Choosing operators to bound an electron attachment energy: 8 electrons in 6 orbitals of propiolic acid with its O5–H7 bond stretched to 1.10 Å

Propiolic acid (C₃H₂O₂, SMILES C#CC(=O)O, with its heavy atoms numbered from the left), with its O5–H7 bond stretched from 0.97 to 1.10 Å. Bond lengths in Å: C3–O5 1.34. We keep 8 electrons in 6 localized RHF/6-31G* orbitals, and freeze the other 28. Filled in the mean field: 1 = σ(C3–O5), 2 = sp(O5), 3 = σ(O5–H7), 4 = p(O5). Empty: 5 = σ*(O5–H7), 6 = σ*(C3–O5).

Let a_p and b_p remove an up and a down electron from orbital p, and E_pq = a_p†a_q + b_p†b_q. Then H = Σ h_pq E_pq + ½ Σ (pq|rs) (E_pq E_rs − δ_qr E_ps) is defined by these rounded integrals, with h_pq = h_qp and (pq|rs) = (qp|rs) = (rs|pq). Any others are set to zero. That can drop small repulsion integrals. With that and the rounding, this H is only a model of the active space. Energies are in millihartree.
h11 = −5441, h22 = −5290, h33 = −5075, h44 = −4991, h55 = −3680, h66 = −3696, h12 = −276, h13 = −305, h15 = 74, h16 = 880, h23 = −263, h25 = 13, h26 = 7, h35 = −998, h36 = 44, h56 = −118
(11|11) = 871, (11|22) = 592, (11|33) = 557, (11|44) = 652, (11|55) = 469, (11|66) = 724, (22|22) = 893, (22|33) = 584, (22|44) = 686, (22|55) = 510, (22|66) = 528, (33|33) = 791, (33|44) = 609, (33|55) = 668, (33|66) = 486, (44|44) = 719, (44|55) = 509, (44|66) = 559, (55|55) = 656, (55|66) = 416, (66|66) = 682
(12|12) = 32, (13|13) = 33, (14|14) = 66, (15|15) = 22, (16|16) = 174, (23|23) = 37, (24|24) = 83, (25|25) = 37, (26|26) = 35, (34|34) = 48, (35|35) = 179, (36|36) = 21, (45|45) = 20, (46|46) = 27, (56|56) = 15
(11|12) = 22, (11|13) = 36, (11|15) = −15, (11|16) = −86, (11|23) = −25, (11|25) = −36, (11|26) = −52, (11|35) = 150, (11|36) = −33, (11|56) = 16, (22|12) = 32, (22|13) = −16, (22|15) = −44, (22|16) = −159, (22|23) = 24, (22|25) = −15, (22|26) = 24, (22|35) = 176, (22|36) = 28, (22|56) = 52, (33|12) = −16, (33|13) = 41, (33|15) = 26, (33|16) = −129, (33|23) = 41, (33|25) = 45, (33|26) = 28, (33|35) = 97, (44|12) = 27, (44|13) = 28, (44|16) = −143, (44|23) = 22, (44|35) = 164, (44|56) = 20, (55|13) = 16, (55|15) = 21, (55|16) = −104, (55|23) = 21, (55|25) = 39, (55|26) = 18, (66|13) = 21, (66|16) = −18, (66|25) = −21, (66|26) = −43, (66|35) = 123, (66|36) = −25, (66|56) = 16
(12|15) = −17, (12|16) = −25, (12|23) = −17, (12|25) = −23, (12|26) = −21, (13|15) = 21, (13|35) = 18, (13|36) = −21, (13|56) = −16, (14|24) = 39, (14|34) = 27, (14|46) = −26, (15|56) = −16, (16|35) = −67, (23|25) = 31, (23|26) = 25, (23|35) = 20, (24|34) = 32, (24|46) = −17, (25|26) = 24, (34|45) = 26

Let E₁ be the lowest energy of this finite-basis H for 8 electrons with total spin 0 (sector 1), and E₂ that for 9 electrons with total spin 1/2 (sector 2), in the same orbitals. To bound E₂ − E₁ we need both energies from both sides. ⟨H⟩ is linear in the moments γ_pq = ⟨E_pq⟩ and Γ(pq|rs) = ⟨E_pq E_rs⟩ − δ_qr γ_ps, the spin-free one- and two-electron reduced density matrices (RDMs). As H is real, we can take the state to be real, with γ_pq = γ_qp and Γ(pq|rs) = Γ(rs|pq) = Γ(qp|sr). Minimizing ⟨H⟩ over all values of the moments that meet a chosen set of necessary conditions is a semidefinite program, and gives a lower bound (the variational 2-RDM method, or bootstrap).

Our operators are the excitations E_pq, the triplet excitations M_pq = √6 b_p†a_q, the singlet pairs S_pq = b_q a_p + b_p a_q, the triplet pairs T_pq = √6 a_q a_p, the hole pairs S† and T†, and c_p = √2 a_p and c†. The square roots only clear fractions. Averaging a state over all directions of its spin leaves γ and Γ unchanged, so we always do so, for trial states too. Then γ and Γ determine the averages of our operators' products. Normal ordering gives
⟨E_pq†E_rs⟩ = δ_pr γ_qs + Γ(qp|rs)
⟨M_pq†M_rs⟩ = 3δ_pr γ_qs − Γ(qp|rs) − 2Γ(qs|rp)
⟨S_pq†S_rs⟩ = Γ(pr|qs) + Γ(ps|qr)
For holes, add 2δ_pq w_rs + 2δ_rs w_pq − δ_ps w_rq − δ_rq w_ps to each Γ(pq|rs), where w = δ − γ.

The N-representability conditions that we impose are:
- Sum rules, two for the number of electrons and one for the total spin: in sector 1, Σ γ_pp = 8, Σ_r Γ(pq|rr) = 7γ_pq and Σ_r Γ(pr|rq) = −2γ_pq, and in sector 2, Σ γ_pp = 9, Σ_r Γ(pq|rr) = 8γ_pq and Σ Γ(pq|qp) = −24.
- Box bounds: 0 ≤ γ_pp ≤ 2, 0 ≤ Γ(pp|qq) ≤ 4, and any other γ is within ±1 and Γ within ±2.
- ⟨A†A⟩ ≥ 0 for each single operator A above.
- The square O†O has ⟨O†O⟩ ≥ 0 for every real combination O of the operators in a chosen basis, so that their moment matrix ⟨A†B⟩ is positive semidefinite. It has a block for each type of operator, and the constant 1 counts as type E. Complete blocks give the P (S, T), Q (S†, T†) and G (E, M) conditions.

This H is small enough to diagonalize, so we do that first. To make a trial state for each sector, we take the main kets of its exact lowest state, and optimize and round their amplitudes. Each trial state, which we don't normalize, gives an upper bound. In its kets, pq creates the singlet pair a_p†b_q† + a_q†b_p†, pp creates a_p†b_p†, and a lone p creates a_p†.
ψ₁ = 200|11 22 33 44⟩ − 22|11 22 44 55⟩ − 14|22 33 44 66⟩ − 5|11 26 33 44⟩ − 5|15 22 33 44⟩ + 5|16 22 35 44⟩ − 4|11 33 44 55⟩ − 3|11 22 33 66⟩ − 3|11 23 44 55⟩ − 3|11 33 44 56⟩ − 3|11 33 44 66⟩ − 2|11 22 33 55⟩ − 2|12 33 44 66⟩ − 2|13 22 44 55⟩ + 2|16 22 33 44⟩ + 2|22 44 55 66⟩ − |11 22 44 66⟩ − |13 22 44 66⟩ + |15 26 33 44⟩ − |22 33 44 55⟩
Its energy is U₁ ≈ −24241.101, and its correlation energy, counted from its first ket, is 43. The orbitals hold 1.99, 2.00, 1.97, 2.00, 0.03 and 0.02 electrons, each rounded separately.

ψ₂ = 500|11 22 33 44 5⟩ − 66|11 22 33 44 6⟩ + 47|16 22 33 44 5⟩ − 35|22 33 44 66 5⟩ − 32|11 26 33 44 5⟩ + 27|11 33 44 55 2⟩ − 19|11 22 44 55 3⟩ + 19|22 33 44 55 1⟩ − 16|16 22 44 55 3⟩ − 10|11 33 44 66 5⟩ + 10|15 22 33 44 6⟩ − 8|11 22 33 66 5⟩ − 7|11 22 36 44 5⟩ + 7|11 22 44 55 6⟩ − 6|11 25 33 44 6⟩ + 6|11 33 44 55 6⟩ + 5|11 22 35 44 6⟩ − 5|11 22 44 66 5⟩ − 5|12 33 44 66 5⟩ − 5|26 33 44 55 1⟩ + 3|11 26 44 55 3⟩ − 3|13 22 44 66 5⟩ + 3|22 33 44 55 6⟩ + 2|22 35 44 66 1⟩ − 2|33 44 55 66 2⟩
Its energy is U₂ ≈ −23872.966, and its correlation energy, counted from the determinant of its most occupied natural orbitals, is 21. The orbitals hold 1.97, 1.99, 2.00, 2.00, 0.99 and 0.05 electrons. We also solve each sector with complete blocks beforehand, and use those bounds and the exact energies to decide when to stop.

Each sector's gap is its U minus its lower bound, a gain is a rise of that bound, and the window on E₂ − E₁ is the sum of the two gaps. We use one basis for both sectors. We start with the operators that come nearest to annihilating ψ₁:
Block E: all but the constant, E11, E22, E33, E44, E51, E52, E53, E54, E61, E62, E63 and E64
Block M: all but M51, M52, M53, M54, M61, M62, M63 and M64
Block S: S15, S16, S25, S26, S35, S36, S45, S46, S55, S56, S66
Block S†: all but S55†, S56† and S66†
Block T: all but T12, T13, T14, T23, T24 and T34
Block T†: all but T56†
Block c: c5, c6
Block c†: all but c5† and c6†
The bounds are then −25744 and −25251.

At each step we look for single operators or groups of up to three that would rule out either sector's minimizer, and shortlist them by cheap estimates that use the trial states. We try each candidate by solving both sectors again, and keep the one that narrows the window most per operator. Those that we show or work through are picked afterwards: the winner, the best for each sector alone, and a sample that favours the better ones. We give each with the lowest eigenvalue that its block would have at each sector's minimizer. It can gain only where that is negative. Choices are made before rounding, and ties or very near ties are broken arbitrarily. Gains, losses and computed bounds follow from the rounded gaps, so a very small gain or loss shows as zero. Moments, matrix entries, weights and other diagnostics are each rounded from unrounded values, so they can disagree in the last digits, or show as zero when small. Numbers are computed in floating point unless they are called proved. Proved bounds are rounded outwards, and their differences come from the printed numbers. By the minimizer we mean the optimal moments, taken near their analytic centre if they aren't unique.

The dual solution is a certificate: it writes ⟨H⟩ as the bound plus nonnegative terms, such as weighted squares. A term's slack is its value in ψ, so the slacks add up to the gap and show where the bound, or ψ, falls short. In a tight certificate, an operator's square can therefore have a large weight only if the operator nearly annihilates ψ. A certificate's split into squares isn't unique, so squares that we quote in different places can come from different splits.

Step 1. The gaps are 1503 and 1378. We try 20 candidates, and show 10.
Sector 2. Slack in each block or other part of the certificate, leaving out any that rounds to zero: box bounds 1359, E 6, M 8, S† 2, T† 3.
Sector 2. Terms with most slack, taking at most one from each block: 179(2 + Γ(35|35)) has 357; 174(2 + Γ(16|16)) has 325.
The minimizer in sector 2 has Γ(35|35) = −2 (0.00 in ψ₂; coefficient 179 in ⟨H⟩, counting every term with this moment), γ33 = 2.00, γ55 = 0.99 and Γ(35|53) = −0.99. For O = E35 + 0.8 E53,
⟨O†O⟩ = [γ55 + Γ(35|53)] + 0.64[γ33 + Γ(35|53)] + 1.6Γ(35|35) = 0.00 + 0.65 − 3.20 = −2.55, against 0.65 in ψ₂.
add | eigenvalue in sector 1 | in sector 2 | gain in sector 1 | in sector 2
E11, E52 | −4.4 | −2.4 | 316 | 170
E53 | −2.6 | −2.4 | 682 | 603
E61 | −2.5 | −2.0 | 700 | 579
M51 | −6.8 | −5.9 | 245 | 167
M52 | −8.2 | −7.1 | 299 | 169
M61 | −5.7 | −4.1 | 454 | 329
M62 | −7.8 | −6.1 | 256 | 164
S11 | −4.3 | −4.0 | 429 | 347
S33 | −4.6 | −4.0 | 392 | 321
S56† | −4.1 | −4.0 | 243 | 96
We keep E53, which moves an electron from σ(O5–H7) to σ*(O5–H7). To see why E35 and E53 go together, note that E35|11 22 44 55⟩ = E53|11 22 33 44⟩. These kets have amplitudes −22 and 200 in ψ₁, so they cancel in E35 + 0.11 E53. Its square averages to 0.0057 in ψ₁, against 0.029 for E35 alone. The new certificate in sector 1 has E53 in the square of E35 − 0.75 E16 − 0.31 E13 + 0.26 E53 + …, with weight 346, and its cross terms with E53 supply all of the coefficient 179 of Γ(35|35) in ⟨H⟩.

Step 2. The gaps are 821 and 775. We try 21 candidates, and show 6.
Sector 1. Terms with most slack: 174(2 + Γ(16|16)) has 324; 48(2 + Γ(25|26)) has 95.
The minimizer in sector 2 has Γ(46|46) = −2 (−0.03 in ψ₂; coefficient 27 in ⟨H⟩), Γ(16|16) = −2 (−0.13 in ψ₂; coefficient 174 in ⟨H⟩), γ11 = 1.97, γ44 = 2.00, γ66 = 0.06, Γ(11|11) = 1.94, Γ(14|14) = 0, Γ(44|44) = 2.00 and Γ(66|66) = 0.00. For O = S11† + S44† + S66†,
⟨O†O⟩ = [4 − 4γ11 + 2Γ(11|11)] + [4 − 4γ44 + 2Γ(44|44)] + [4 − 4γ66 + 2Γ(66|66)] + 4Γ(14|14) + 4Γ(16|16) + 4Γ(46|46) = 0.00 + 0.00 + 3.76 + 0.00 − 8.00 − 8.00 = −12.24, against 3.2 in ψ₂.
add | eigenvalue 1 | eigenvalue 2 | gain 1 | gain 2
E51 | −1.2 | −1.6 | 43 | 45
E64 | −1.5 | −1.3 | 100 | 53
M61 | −4.4 | −3.8 | 369 | 321
M64 | −4.4 | −3.8 | 100 | 53
S11 | −4.0 | −4.0 | 359 | 343
S66† | −6.5 | −6.3 | 533 | 491
We keep S66†, which puts a singlet pair into σ*(C3–O5). Note that S11†|22 33 44 66⟩ = S66†|11 22 33 44⟩. These kets have amplitudes −14 and 200 in ψ₁, so they cancel in S11† + 0.07 S66†. Its square averages to 0.00016 in ψ₁, against 0.020 for S11† alone. The new certificate in sector 1 has S66† in the square of S11† − 0.29 S26† + 0.2 S22† + 0.14 S66† + …, with weight 306, and its cross terms with S66† supply all of the coefficient 174 of Γ(16|16) in ⟨H⟩.

Step 3. The gaps are 287.7 and 284.0. We try 16 candidates, and show 8.
Sector 1. Slack by part: box bounds 250, E 20, M 4, S 5, S† 8, T† 1.
Sector 1. The off-diagonal moments that lower the minimizer's energy most, relative to ψ₁, are Γ(25|26) = −2 (−0.03 in ψ₁; coefficient 48 in ⟨H⟩), Γ(25|25) = −2 (−0.04 in ψ₁; coefficient 37 in ⟨H⟩), Γ(15|15) = −2 (−0.01 in ψ₁; coefficient 22 in ⟨H⟩) and Γ(45|45) = −2 (−0.02 in ψ₁; coefficient 20 in ⟨H⟩).
The minimizer in sector 2 has Γ(45|45) = −2 (0.00 in ψ₂; coefficient 20 in ⟨H⟩). For A = S44† and B = S55†,
⟨A†A⟩ = 4 − 4γ44 + 2Γ(44|44) = 0.00
⟨A†B⟩ = 2Γ(45|45) = −4, ⟨B†B⟩ = 4 − 4γ55 + 2Γ(55|55) = 0
So O = A + B has ⟨O†O⟩ = −8.0, against 0.07 in ψ₂.
add | eigenvalue 1 | eigenvalue 2 | gain 1 | gain 2
E51 | −1.3 | −1.6 | 42.2 | 43.4
E52 | −2.0 | −2.4 | 162.6 | 165.5
E54 | −1.2 | −1.6 | 38.5 | 39.1
E62 | −1.2 | −1.3 | 91.5 | 90.9
S11 | −2.5 | −2.5 | 44.7 | 42.9
S11, S44 | −4.0 | −4.0 | 83.7 | 80.7
S44 | −2.5 | −2.5 | 39.0 | 37.5
S55† | −5.3 | −6.9 | 165.6 | 173.8
We keep S55†, which puts a singlet pair into σ*(O5–H7). The new certificate in sector 2 has S55† in the square of S35† − 0.7 S33† − 0.44 S55† − 0.16 S22† + …, with weight 128, and its cross terms with S55† supply all of the coefficient 37 of Γ(25|25) in ⟨H⟩.

Step 4. The gaps are 122.1 and 110.2. We try 16 candidates, and show 6.
Sector 2. Slack by part: box bounds 95, E 7, M 3, S 1, S† 3, T 1.
Sector 2. Off the diagonal, the energy is lowered most by Γ(25|26) = −2 (−0.01 in ψ₂; coefficient 48 in ⟨H⟩), γ16 = 0.138 (0.150 in ψ₂; coefficient 1760 in ⟨H⟩) and Γ(16|16) = −0.22 (−0.13 in ψ₂; coefficient 174 in ⟨H⟩).
The minimizer in sector 1 has Γ(25|26) = −2 (−0.03 in ψ₁; coefficient 48 in ⟨H⟩), γ22 = 1.99, γ55 = 0.03, γ66 = 0.04, Γ(22|22) = 1.99, Γ(55|66) = 0.03 and Γ(56|65) = 0.02. For O = S22† + 0.8 S56†,
⟨O†O⟩ = [4 − 4γ22 + 2Γ(22|22)] + 0.64[2 − γ55 − γ66 + Γ(55|66) + Γ(56|65)] + 3.2Γ(25|26) = 0.02 + 1.27 − 6.40 = −5.11, against 1.2 in ψ₁.
add | eigenvalue 1 | eigenvalue 2 | gain 1 | gain 2
E22 | −0.010 | −0.012 | 1.0 | 1.2
M52 | −3.7 | −4.7 | 93.2 | 94.4
M62 | −3.7 | −3.8 | 91.6 | 92.2
S22 | −2.4 | −2.5 | 84.8 | 88.2
S33 | −0.038 | −0.00010 | 3.3 | 0.0
S56† | −3.1 | −3.5 | 95.2 | 96.1
We keep S56†, which puts a singlet pair into σ*(O5–H7) and σ*(C3–O5). Note that S55†|11 22 33 44 6⟩ = −2 S56†|11 22 33 44 5⟩. These kets have amplitudes −66 and 500 in ψ₂, so they cancel in S55† − 0.26 S56†. Its square averages to 0.0023 in ψ₂, against 0.066 for S55† alone. The new certificate in sector 2 has S56† in the square of S55† − 0.96 S22† − 0.6 S36† − 0.42 S56† + …, with weight 30, and its cross terms with S56† supply all of the coefficient 48 of Γ(25|26) in ⟨H⟩.

Step 5. The gaps are 26.90 and 14.08. We try 19 candidates, and show 8.
Sector 1. Terms with most slack: the square of E16 + 0.43 E13 + 0.31 E21 − 0.26 E35 + … with weight 365 has 11; the square of S11† − 0.22 S26† + 0.21 S33† + 0.15 S66† + … with weight 289 has 5.
The minimizer in sector 1 has Γ(15|36) = −0.25 (−0.05 in ψ₁; coefficient 0 in ⟨H⟩) and Γ(16|16) = −0.26 (−0.14 in ψ₁; coefficient 174 in ⟨H⟩). For A = M16, B = M35, C = M53 and D = M61,
⟨A†A⟩ = 3γ66 − 2Γ(11|66) − Γ(16|61) = 0.10
⟨A†B⟩ = −2Γ(13|56) − Γ(16|53) = −0.035, ⟨B†B⟩ = 3γ55 − 2Γ(33|55) − Γ(35|53) = 0.09
⟨A†C⟩ = −2Γ(15|36) − Γ(16|35) = 0.25, ⟨B†C⟩ = −3Γ(35|35) = 0.69, ⟨C†C⟩ = 3γ33 − 2Γ(33|55) − Γ(35|53) = 5.89
⟨A†D⟩ = −3Γ(16|16) = 0.78, ⟨B†D⟩ = −2Γ(15|36) − Γ(16|35) = 0.25, ⟨C†D⟩ = −2Γ(13|56) − Γ(16|53) = −0.03, ⟨D†D⟩ = 3γ11 − 2Γ(11|66) − Γ(16|61) = 5.87
So O = A + B − 0.2C − 0.2D has ⟨O†O⟩ = −0.20, against 0.15 in ψ₁.
add | eigenvalue 1 | eigenvalue 2 | gain 1 | gain 2
1 | −0.0083 | −0.0057 | 0.72 | 0.62
E22 | −0.0083 | −0.0057 | 0.71 | 0.41
E33 | −0.0082 | −0.0089 | 0.73 | 0.58
E61 | −0.066 | −0.036 | 16.41 | 8.39
M53 | −0.038 | −0.0071 | 1.50 | 0.72
M53, M61 | −0.13 | −0.035 | 4.75 | 2.58
T13 | −0.046 | 0.013 | 2.48 | 0.00
T56† | −0.054 | −0.072 | 3.98 | 5.69
We keep E61, which moves an electron from σ(C3–O5) to σ*(C3–O5). Note that E16|22 33 44 66⟩ = E61|11 22 33 44⟩. These kets have amplitudes −14 and 200 in ψ₁, so they cancel in E16 + 0.07 E61. Its square averages to 0.0056 in ψ₁, against 0.015 for E16 alone. The new certificate in sector 1 has E61 in the square of E16 − 0.69 E35 − 0.29 E21 + 0.15 E61 + …, with weight 298, and its cross terms with E61 supply −60 of the coefficient −134 of Γ(16|35) in ⟨H⟩.

Step 6. The gaps are 10.49 and 5.69. We try 22 candidates, and show 8.
Sector 2. Terms with most slack: the square of E16 + 0.39 E23 + 0.38 E13 − 0.29 E35 + … with weight 393 has 1.3; the square of M16 + 0.7 M11 − 0.4 M21 + 0.36 M36 + … with weight 90 has 1.1.
Sector 2. Off the diagonal, the energy is lowered most by γ35 = 0.0404 (0.0380 in ψ₂; coefficient −1996 in ⟨H⟩), Γ(22|56) = −0.30 (−0.25 in ψ₂; coefficient 104 in ⟨H⟩), γ15 = −0.056 (−0.031 in ψ₂; coefficient 148 in ⟨H⟩) and Γ(16|35) = 0.085 (0.062 in ψ₂; coefficient −134 in ⟨H⟩).
The minimizer in sector 1 has Γ(15|22) = −0.20 (−0.10 in ψ₁; coefficient −88 in ⟨H⟩), Γ(15|51) = −0.034 (−0.026 in ψ₁; coefficient 22 in ⟨H⟩), γ22 = 1.99, γ55 = 0.035 and Γ(22|22) = 1.99. For O = E15 + 0.05 E22,
⟨O†O⟩ = [γ55 + Γ(15|51)] + 0.0025[γ22 + Γ(22|22)] + 0.1Γ(15|22) = 0.0010 + 0.0100 − 0.0200 = −0.0090, against 0.0045 in ψ₁.
add | eigenvalue 1 | eigenvalue 2 | gain 1 | gain 2
E22 | −0.014 | −0.0053 | 1.90 | 0.37
E33 | −0.014 | −0.0060 | 1.94 | 0.32
E52 | −0.0021 | −0.0019 | 0.20 | 0.22
M53, M61 | −0.034 | −0.0083 | 1.19 | 0.69
M53, M61, M62 | −0.037 | −0.012 | 1.31 | 0.88
M61 | −0.018 | −0.0074 | 0.63 | 0.40
S33 | −0.032 | −0.00024 | 1.80 | 0.01
T56† | −0.023 | −0.025 | 2.41 | 2.43
We keep T56†, which puts a triplet pair into σ*(O5–H7) and σ*(C3–O5).

Step 7. The gaps are 8.08 and 3.26. We try 21 candidates, and show 10.
Sector 2. Slack by part: E 0.63, M 0.93, S 0.37, S† 0.76, T† 0.57.
Sector 2. Terms with most slack: the square of M16 + 0.59 M11 − 0.57 M21 + 0.51 M22 + … with weight 78 has 0.7; the square of E16 − 0.39 E35 − 0.17 E55 + 0.16 E66 + … with weight 394 has 0.38.
The minimizer in sector 1 has Γ(16|16) = −0.175 (−0.14 in ψ₁; coefficient 174 in ⟨H⟩), Γ(66|66) = 0.005 (0.011 in ψ₁) and Γ(11|11) = 1.98. For O = S66 + 0.1 S11,
⟨O†O⟩ = 2Γ(66|66) + 0.02Γ(11|11) + 0.4Γ(16|16) = 0.010 + 0.040 − 0.070 = −0.020, against 0.0065 in ψ₁.
add | eigenvalue 1 | eigenvalue 2 | gain 1 | gain 2
E11 | −0.0078 | −0.0070 | 0.79 | 0.40
E51 | −0.0037 | −0.00063 | 0.25 | 0.08
E52 | −0.0020 | −0.0017 | 0.24 | 0.22
M52 | −0.0060 | −0.0010 | 0.28 | 0.11
M52, M53, M61 | −0.039 | −0.0067 | 1.31 | 0.66
M53, M61 | −0.035 | −0.0066 | 0.97 | 0.59
M61 | −0.015 | −0.0066 | 0.63 | 0.57
M62 | −0.0027 | −0.00059 | 0.05 | 0.04
S11 | −0.023 | −0.013 | 1.53 | 0.21
S11, S33 | −0.038 | −0.015 | 2.32 | 0.26
We keep S11, which takes a singlet pair from σ(C3–O5). Note that S66|22 33 44 66⟩ = S11|11 22 33 44⟩. These kets have amplitudes −14 and 200 in ψ₁, so they cancel in S66 + 0.07 S11. Its square averages to 0.0029 in ψ₁, against 0.022 for S66 alone. The new certificate in sector 1 has S11 in the square of S66 + 0.45 S16 − 0.2 S26 + 0.07 S11 + …, with weight 104, and its cross terms with S11 supply 27 of the coefficient 174 of Γ(16|16) in ⟨H⟩.

Step 8. The gaps are 6.55 and 3.05. We try 24 candidates, and show 9.
The minimizer in sector 1 has Γ(13|56) = 0.018 (0.009 in ψ₁; coefficient −32 in ⟨H⟩) and Γ(33|55) = 0.014 (0.009 in ψ₁). For A = M35, B = M16 and C = M53,
⟨A†A⟩ = 3γ55 − 2Γ(33|55) − Γ(35|53) = 0.077
⟨A†B⟩ = −2Γ(13|56) − Γ(16|53) = −0.013, ⟨B†B⟩ = 3γ66 − 2Γ(11|66) − Γ(16|61) = 0.039
⟨A†C⟩ = −3Γ(35|35) = 0.682, ⟨B†C⟩ = −2Γ(15|36) − Γ(16|35) = 0.05, ⟨C†C⟩ = 3γ33 − 2Γ(33|55) − Γ(35|53) = 5.88
So O = A + 0.4B − 0.12C has ⟨O†O⟩ = −0.011, against 0.0079 in ψ₁.
add | eigenvalue 1 | eigenvalue 2 | gain 1 | gain 2
E11 | −0.011 | −0.0048 | 1.07 | 0.30
E33 | −0.011 | −0.0031 | 1.02 | 0.26
E51 | −0.0034 | −0.00031 | 0.23 | 0.03
M53 | −0.016 | −0.00043 | 0.63 | 0.02
M53, M61 | −0.027 | −0.0058 | 0.71 | 0.54
M61 | −0.0073 | −0.0058 | 0.21 | 0.52
S12 | −0.0012 | −0.0017 | 0.06 | 0.05
S12, S22, S44 | −0.0071 | −0.0058 | 0.47 | 0.26
S33 | −0.018 | −0.0017 | 0.79 | 0.05
We keep E11, which counts the electrons in σ(C3–O5).

Step 9. The gaps are 5.48 and 2.753. We try 24 candidates, and show 8.
The minimizer in sector 1 has Γ(16|16) = −0.152 (−0.139 in ψ₁; coefficient 174 in ⟨H⟩) and Γ(46|46) = −0.044 (−0.029 in ψ₁; coefficient 27 in ⟨H⟩). For A = S66, B = S16, C = S11 and D = S44,
⟨A†A⟩ = 2Γ(66|66) = 0.02503
⟨A†B⟩ = 2Γ(16|66) = −0.0047, ⟨B†B⟩ = Γ(11|66) + Γ(16|61) = 0.0093
⟨A†C⟩ = 2Γ(16|16) = −0.3038, ⟨B†C⟩ = 2Γ(11|16) = 0.026, ⟨C†C⟩ = 2Γ(11|11) = 3.95
⟨A†D⟩ = 2Γ(46|46) = −0.087, ⟨B†D⟩ = 2Γ(14|64) = 0.001, ⟨C†D⟩ = 2Γ(14|14) = 0.01, ⟨D†D⟩ = 2Γ(44|44) = 4.00
So O = A + 0.3B + 0.07C + 0.02D has ⟨O†O⟩ = −0.00088, against 0.0023 in ψ₁.
add | eigenvalue 1 | eigenvalue 2 | gain 1 | gain 2
E52 | −0.0028 | −0.0038 | 0.29 | 0.315
E62 | −0.0039 | −0.0011 | 0.48 | 0.149
E63 | −0.0038 | −0.00057 | 0.19 | 0.094
M52, M53, M61 | −0.041 | −0.0067 | 1.20 | 0.701
M53 | −0.020 | −0.00044 | 0.66 | 0.018
M61 | −0.0059 | −0.0067 | 0.15 | 0.552
S33 | −0.026 | −0.0017 | 1.00 | 0.048
S44 | −0.0017 | −0.0010 | 0.15 | 0.028
We keep S33, which takes a singlet pair from σ(O5–H7). The new certificate in sector 1 has S33 in the square of S55 − 0.63 S35 + 0.41 S66 + 0.12 S33 + …, with weight 44, and its cross terms with S33 supply 8.5 of the coefficient 21 of Γ(36|36) in ⟨H⟩.

Step 10. The gaps are 4.48 and 2.705. We try 26 candidates, and show 8.
The minimizer in sector 1 has Γ(15|36) = −0.09 (−0.05 in ψ₁; coefficient 0 in ⟨H⟩) and Γ(13|56) = 0.014 (0.009 in ψ₁; coefficient −32 in ⟨H⟩). For A = M16, B = M35, C = M53 and D = M61,
⟨A†A⟩ = 3γ66 − 2Γ(11|66) − Γ(16|61) = 0.035
⟨A†B⟩ = −2Γ(13|56) − Γ(16|53) = −0.009, ⟨B†B⟩ = 3γ55 − 2Γ(33|55) − Γ(35|53) = 0.078
⟨A†C⟩ = −2Γ(15|36) − Γ(16|35) = 0.08, ⟨B†C⟩ = −3Γ(35|35) = 0.67, ⟨C†C⟩ = 3γ33 − 2Γ(33|55) − Γ(35|53) = 5.89
⟨A†D⟩ = −3Γ(16|16) = 0.44, ⟨B†D⟩ = −2Γ(15|36) − Γ(16|35) = 0.08, ⟨C†D⟩ = −2Γ(13|56) − Γ(16|53) = −0.01, ⟨D†D⟩ = 3γ11 − 2Γ(11|66) − Γ(16|61) = 5.93
So O = A + B − 0.1C − 0.1D has ⟨O†O⟩ = −0.041, against 0.010 in ψ₁.
add | eigenvalue 1 | eigenvalue 2 | gain 1 | gain 2
E44 | −0.0014 | −0.00047 | 0.11 | 0.030
E51, E52 | −0.0062 | −0.0063 | 0.77 | 0.415
E52 | −0.0040 | −0.0037 | 0.51 | 0.305
M51 | −0.0033 | −0.0024 | 0.11 | 0.154
M53, M61 | −0.027 | −0.0060 | 0.53 | 0.527
M61 | −0.0073 | −0.0060 | 0.27 | 0.516
M61, M62 | −0.0080 | −0.0092 | 0.33 | 0.745
S23 | −0.0046 | −0.00032 | 0.25 | 0.011
We keep E52, which moves an electron from sp(O5) to σ*(O5–H7).

Step 11. The gaps are 3.97 and 2.400. We try 23 candidates, and show 8.
The minimizer in sector 2 has Γ(11|66) = 0.074 (0.068 in ψ₂) and Γ(15|56) = 0.00 (−0.05 in ψ₂; coefficient −32 in ⟨H⟩). For A = M16, B = M61 and C = M55,
⟨A†A⟩ = 3γ66 − 2Γ(11|66) − Γ(16|61) = 0.0347
⟨A†B⟩ = −3Γ(16|16) = 0.424, ⟨B†B⟩ = 3γ11 − 2Γ(11|66) − Γ(16|61) = 5.78
⟨A†C⟩ = −2Γ(15|56) − Γ(16|55) = −0.149, ⟨B†C⟩ = −2Γ(15|56) − Γ(16|55) = −0.15, ⟨C†C⟩ = 3γ55 − 3Γ(55|55) = 2.92
So O = A − 0.07B + 0.05C has ⟨O†O⟩ = −0.0029, against 0.0046 in ψ₂.
add | eigenvalue 1 | eigenvalue 2 | gain 1 | gain 2
E51 | −0.0039 | −0.0021 | 0.26 | 0.110
E62 | −0.0034 | −0.00090 | 0.48 | 0.152
M61 | −0.0074 | −0.0059 | 0.31 | 0.511
S12 | −0.0019 | −0.00066 | 0.11 | 0.016
S12, S22 | −0.0070 | −0.0042 | 0.44 | 0.117
S13 | −0.0031 | −0.00094 | 0.23 | 0.025
S13, S22 | −0.0078 | −0.0029 | 0.58 | 0.076
S13, S22, S23 | −0.010 | −0.0029 | 0.72 | 0.076
We keep M61, which moves an electron from σ(C3–O5) to σ*(C3–O5) and flips its spin.

Step 12. The gaps are 3.66 and 1.889. We try 24 candidates, and show 7.
Sector 1. Slack by part: E 1.05, M 0.74, S 0.76, S† 0.74, T† 0.37.
Sector 1. Terms with most slack: the square of S55 − 0.58 S35 + 0.47 S66 + 0.2 S15 + … with weight 55 has 0.6; the square of E35 − 0.52 E16 + 0.14 E23 + 0.14 E53 + … with weight 364 has 0.5.
The minimizer in sector 1 has Γ(36|63) = −0.0156 (−0.0141 in ψ₁; coefficient 21 in ⟨H⟩) and Γ(15|36) = −0.060 (−0.049 in ψ₁; coefficient 0 in ⟨H⟩). For A = E36, B = E35, C = E51 and D = E53,
⟨A†A⟩ = γ66 + Γ(36|63) = 0.00199
⟨A†B⟩ = γ56 + Γ(35|63) = 0.00099, ⟨B†B⟩ = γ55 + Γ(35|53) = 0.0310
⟨A†C⟩ = Γ(15|36) = −0.0598, ⟨B†C⟩ = Γ(15|35) = 0.028, ⟨C†C⟩ = γ11 + Γ(15|51) = 1.96
⟨A†D⟩ = Γ(35|36) = 0.0040, ⟨B†D⟩ = Γ(35|35) = −0.220, ⟨C†D⟩ = γ13 + Γ(15|53) = 0.00, ⟨D†D⟩ = γ33 + Γ(35|53) = 1.97
So O = A − 0.3B + 0.04C − 0.04D has ⟨O†O⟩ = −0.00058, against 0.00085 in ψ₁.
add | eigenvalue 1 | eigenvalue 2 | gain 1 | gain 2
1 | −0.0011 | −0.00029 | 0.23 | 0.044
E33 | −0.0020 | −0.00047 | 0.22 | 0.063
E51 | −0.0022 | −0.00034 | 0.22 | 0.005
E62 | −0.0027 | −0.0011 | 0.43 | 0.183
M62 | −0.0018 | −0.0044 | 0.10 | 0.259
S13 | −0.0028 | −0.00095 | 0.20 | 0.011
S13, S22, S23 | −0.0093 | −0.0029 | 0.65 | 0.038
We keep E62, which moves an electron from sp(O5) to σ*(C3–O5).

Step 13. The gaps are 3.23 and 1.706. We try 24 candidates, and show 6.
Sector 2. Slack by part: E 0.49, M 0.44, S 0.05, S† 0.32, T† 0.41.
Sector 2. Terms with most slack: the square of M16 + 0.4 M22 − 0.38 M26 + 0.38 M36 + … with weight 98 has 0.32; the square of T16† + 0.52 T36† − 0.36 T25† − 0.32 T35† + … with weight 142 has 0.27.
Sector 2. Off the diagonal, the energy is lowered most by Γ(22|35) = 0.071 (0.075 in ψ₂; coefficient 352 in ⟨H⟩), Γ(35|44) = 0.072 (0.076 in ψ₂; coefficient 328 in ⟨H⟩) and Γ(11|35) = 0.067 (0.071 in ψ₂; coefficient 300 in ⟨H⟩).
The minimizer in sector 2 has Γ(46|64) = −0.0547 (−0.0514 in ψ₂; coefficient 27 in ⟨H⟩). For A = E46 and B = E64,
⟨A†A⟩ = γ66 + Γ(46|64) = 0.000469
⟨A†B⟩ = Γ(46|46) = −0.0320, ⟨B†B⟩ = γ44 + Γ(46|64) = 1.94
So O = A + 0.016B has ⟨O†O⟩ = −0.000058, against 0.000013 in ψ₂.
add | eigenvalue 1 | eigenvalue 2 | gain 1 | gain 2
E33 | −0.0020 | −0.00044 | 0.26 | 0.073
E44 | −0.0010 | −0.00021 | 0.09 | 0.023
E64 | −0.00060 | −0.00011 | 0.03 | 0.004
M62 | −0.0018 | −0.0034 | 0.12 | 0.182
S22, S44 | −0.0060 | −0.0023 | 0.40 | 0.027
S44 | −0.0022 | −0.00071 | 0.15 | 0.007
We keep E33, which counts the electrons in σ(O5–H7). The sum E33 + E55 counts the electrons in σ(O5–H7) and σ*(O5–H7) together, and that number fluctuates much less than its parts: its variance is 0.0046 in ψ₁, against 0.050 for E33 alone. The new certificate in sector 1 has E33 in the square of E35 + 0.85 E16 − 0.67 E26 − 0.35 E55 − 0.31 E33 + …, with weight 102.

Step 14. The gaps are 2.973 and 1.633. We try 24 candidates, and show 9.
The minimizer in sector 1 has Γ(36|63) = −0.0150 (−0.0141 in ψ₁; coefficient 21 in ⟨H⟩) and γ56 = 0.0025 (0.0014 in ψ₁; coefficient −236 in ⟨H⟩). For A = E36, B = E35, C = E53 and D = E51,
⟨A†A⟩ = γ66 + Γ(36|63) = 0.00179
⟨A†B⟩ = γ56 + Γ(35|63) = 0.00129, ⟨B†B⟩ = γ55 + Γ(35|53) = 0.0305
⟨A†C⟩ = Γ(35|36) = 0.0004, ⟨B†C⟩ = Γ(35|35) = −0.218, ⟨C†C⟩ = γ33 + Γ(35|53) = 1.97
⟨A†D⟩ = Γ(15|36) = −0.0577, ⟨B†D⟩ = Γ(15|35) = 0.028, ⟨C†D⟩ = γ13 + Γ(15|53) = 0.00, ⟨D†D⟩ = γ11 + Γ(15|51) = 1.96
So O = A − 0.3B − 0.04C + 0.03D has ⟨O†O⟩ = −0.00055, against 0.00058 in ψ₁.
add | eigenvalue 1 | eigenvalue 2 | gain 1 | gain 2
1 | −0.00015 | −0.00015 | 0.023 | 0.017
E51 | −0.0023 | −0.00041 | 0.262 | 0.006
E64 | −0.00040 | −0.000087 | 0.021 | 0.002
M51 | −0.0012 | −0.0018 | 0.019 | 0.143
M62 | −0.0019 | −0.0034 | 0.099 | 0.181
S12, S13, S22 | −0.0083 | −0.0041 | 0.518 | 0.061
S12, S22 | −0.0054 | −0.0031 | 0.275 | 0.040
S13, S22, S44 | −0.0090 | −0.0033 | 0.601 | 0.051
S22, S44 | −0.0061 | −0.0025 | 0.346 | 0.034
We keep M62, which moves an electron from sp(O5) to σ*(C3–O5) and flips its spin.

Step 15. The gaps are 2.874 and 1.452. We try 21 candidates, and show 6.
The minimizer in sector 1 has γ56 = 0.0027 (0.0014 in ψ₁; coefficient −236 in ⟨H⟩) and Γ(36|63) = −0.0150 (−0.0141 in ψ₁; coefficient 21 in ⟨H⟩). For A = E36, B = E35, C = E53 and D = E51,
⟨A†A⟩ = γ66 + Γ(36|63) = 0.00183
⟨A†B⟩ = γ56 + Γ(35|63) = 0.00145, ⟨B†B⟩ = γ55 + Γ(35|53) = 0.0305
⟨A†C⟩ = Γ(35|36) = 0.0005, ⟨B†C⟩ = Γ(35|35) = −0.218, ⟨C†C⟩ = γ33 + Γ(35|53) = 1.97
⟨A†D⟩ = Γ(15|36) = −0.0543, ⟨B†D⟩ = Γ(15|35) = 0.027, ⟨C†D⟩ = γ13 + Γ(15|53) = 0.00, ⟨D†D⟩ = γ11 + Γ(15|51) = 1.96
So O = A − 0.4B − 0.04C + 0.03D has ⟨O†O⟩ = −0.00046, against 0.00079 in ψ₁.
add | eigenvalue 1 | eigenvalue 2 | gain 1 | gain 2
E44 | −0.00021 | −0.00020 | 0.019 | 0.014
E51 | −0.0020 | −0.00028 | 0.229 | 0.009
M51 | −0.0010 | −0.0012 | 0.022 | 0.088
S13, S22, S23 | −0.0089 | −0.0018 | 0.560 | 0.018
S13, S22, S44 | −0.0089 | −0.0025 | 0.595 | 0.029
S22 | −0.0036 | −0.0011 | 0.187 | 0.010
We keep E51, which moves an electron from σ(C3–O5) to σ*(O5–H7).

Step 16. The gaps are 2.645 and 1.443. We try 23 candidates, and show 8.
The minimizer in sector 1 has Γ(46|64) = −0.0164 (−0.0151 in ψ₁; coefficient 27 in ⟨H⟩) and Γ(46|46) = −0.041 (−0.029 in ψ₁; coefficient 27 in ⟨H⟩). For A = E46 and B = E64,
⟨A†A⟩ = γ66 + Γ(46|64) = 0.00045
⟨A†B⟩ = Γ(46|46) = −0.041, ⟨B†B⟩ = γ44 + Γ(46|64) = 1.98
So O = A + 0.02B has ⟨O†O⟩ = −0.00040, against 0.000062 in ψ₁.
add | eigenvalue 1 | eigenvalue 2 | gain 1 | gain 2
E63 | −0.0016 | −0.00032 | 0.125 | 0.057
E64 | −0.00040 | −0.000086 | 0.023 | 0.002
M51 | −0.0013 | −0.0011 | 0.055 | 0.084
M63 | −0.0015 | −0.00079 | 0.065 | 0.025
S12, S13, S22 | −0.0072 | −0.0025 | 0.439 | 0.030
S13, S22, S23 | −0.0083 | −0.0018 | 0.515 | 0.018
S13, S22, S44 | −0.0081 | −0.0025 | 0.524 | 0.031
S22 | −0.0040 | −0.0011 | 0.216 | 0.010
We keep S22, which takes a singlet pair from sp(O5).

Step 17. The gaps are 2.429 and 1.433. We try 22 candidates, and show 9.
Sector 1. Slack by part: E 0.73, M 0.39, S 0.52, S† 0.51, T† 0.28.
Sector 1. Terms with most slack: the square of S55 + 0.78 S66 − 0.31 S35 + 0.18 S15 + … with weight 42 has 0.36; the square of E35 − 0.3 E16 − 0.15 E55 + 0.12 E53 + … with weight 426 has 0.33.
add | eigenvalue 1 | eigenvalue 2 | gain 1 | gain 2
E54 | −0.000075 | −0.000032 | 0.001 | 0.000
E63 | −0.0016 | −0.00032 | 0.123 | 0.058
M51 | −0.0015 | −0.0011 | 0.073 | 0.086
M51, M53 | −0.0074 | −0.0017 | 0.187 | 0.112
M63 | −0.0015 | −0.00077 | 0.057 | 0.025
S12, S13, S44 | −0.0057 | −0.0023 | 0.402 | 0.039
S13, S23, S44 | −0.0065 | −0.0015 | 0.472 | 0.021
S13, S44 | −0.0046 | −0.0015 | 0.308 | 0.021
S44 | −0.0024 | −0.00078 | 0.153 | 0.008
We keep E63, which moves an electron from σ(O5–H7) to σ*(C3–O5).

Step 18. The gaps are 2.306 and 1.375. We try 23 candidates, and show 8.
The minimizer in sector 1 has Γ(13|56) = 0.0117 (0.0086 in ψ₁; coefficient −32 in ⟨H⟩) and Γ(33|55) = 0.0122 (0.0093 in ψ₁). For A = M35, B = M16, C = M53 and D = M61,
⟨A†A⟩ = 3γ55 − 2Γ(33|55) − Γ(35|53) = 0.0732
⟨A†B⟩ = −2Γ(13|56) − Γ(16|53) = −0.00484, ⟨B†B⟩ = 3γ66 − 2Γ(11|66) − Γ(16|61) = 0.0324
⟨A†C⟩ = −3Γ(35|35) = 0.6508, ⟨B†C⟩ = −2Γ(15|36) − Γ(16|35) = −0.0100, ⟨C†C⟩ = 3γ33 − 2Γ(33|55) − Γ(35|53) = 5.90
⟨A†D⟩ = −2Γ(15|36) − Γ(16|35) = −0.010, ⟨B†D⟩ = −3Γ(16|16) = 0.424, ⟨C†D⟩ = −2Γ(13|56) − Γ(16|53) = 0.00, ⟨D†D⟩ = 3γ11 − 2Γ(11|66) − Γ(16|61) = 5.94
So O = A + 0.9B − 0.1C − 0.06D has ⟨O†O⟩ = −0.0018, against 0.0044 in ψ₁.
add | eigenvalue 1 | eigenvalue 2 | gain 1 | gain 2
M51 | −0.0015 | −0.0010 | 0.074 | 0.084
M51, M52, M53 | −0.0074 | −0.0015 | 0.261 | 0.184
M51, M53 | −0.0058 | −0.0015 | 0.158 | 0.110
M53 | −0.0043 | −0.000061 | 0.033 | 0.004
M54 | −0.00021 | −0.000002 | 0.001 | 0.000
S12, S13, S44 | −0.0048 | −0.0020 | 0.361 | 0.035
S13, S44 | −0.0037 | −0.0013 | 0.264 | 0.019
S44 | −0.0024 | −0.00078 | 0.154 | 0.009
We keep S44, which takes a singlet pair from p(O5).

With 18 operators added, the gaps are 2.152 and 1.366. We stop here, because little is left to gain in this way. Complete blocks would leave 1.538 and 1.094. This is what each of the earlier choices is now worth:
operators | loss in sector 1 if removed | in sector 2
E53 | 23.04 | 1.83
S66† | 2.19 | 2.69
S55† | 3.26 | 15.22
S56† | 0.670 | 0.637
E61 | 14.16 | 4.34
T56† | 1.14 | 1.77
S11 | 0.632 | 0.034
E11 | 0.256 | 0.254
S33 | 0.582 | 0.012
E52 | 0.532 | 0.258
M61 | 0.107 | 0.503
E62 | 0.525 | 0.089
E33 | 0.235 | 0.065
M62 | 0.087 | 0.154
E51 | 0.260 | 0.011
S22 | 0.237 | 0.014
E63 | 0.124 | 0.059

The sum-of-squares certificate for the conditions that we chose, rounded to rational numbers and verified in exact arithmetic, proves E₁ ≥ −24243.254. These are some of its main squares:
weight | operator | slack
636 | E16 − 0.11 E35 + 0.08 E26 + 0.07 E61 + … | 0.14
428 | E35 − 0.15 E55 + 0.11 E11 + 0.11 E53 + … | 0.31
119 | S33† + 0.19 S35† + 0.18 S13† + 0.14 S23† + … | 0.12
60 | S55 − 0.26 S35 + 0.15 S36 + 0.15 S15 + … | 0.26
Since E16 puts an electron into the nearly full σ(C3–O5), it nearly annihilates ψ₁, and its square averages to only 0.015 there.

The sum-of-squares certificate for the conditions that we chose, rounded to rational numbers and verified in exact arithmetic, proves E₂ ≥ −23874.332. These are some of its main squares:
weight | operator | slack
575 | E16 − 0.32 E35 + 0.15 E26 + 0.11 E23 + … | 0.14
322 | T16† + 0.2 T26† − 0.06 T13† − 0.06 T56† + … | 0.12
119 | M16 + 0.44 M36 − 0.18 M25 + 0.16 M21 + … | 0.23
38 | E31 − 0.97 E55 + 0.79 E11 + 0.62 E66 + … | 0.15

With the trial states, we have proved −24243.254 ≤ E₁ ≤ −24241.101 and −23874.332 ≤ E₂ ≤ −23872.965, and so 366.769 ≤ E₂ − E₁ ≤ 370.289. In particular, sector 1 is the lower. This holds for this rounded H, and is not a bound for the real molecule. Our earlier diagonalization gave E₂ − E₁ ≈ 368.578.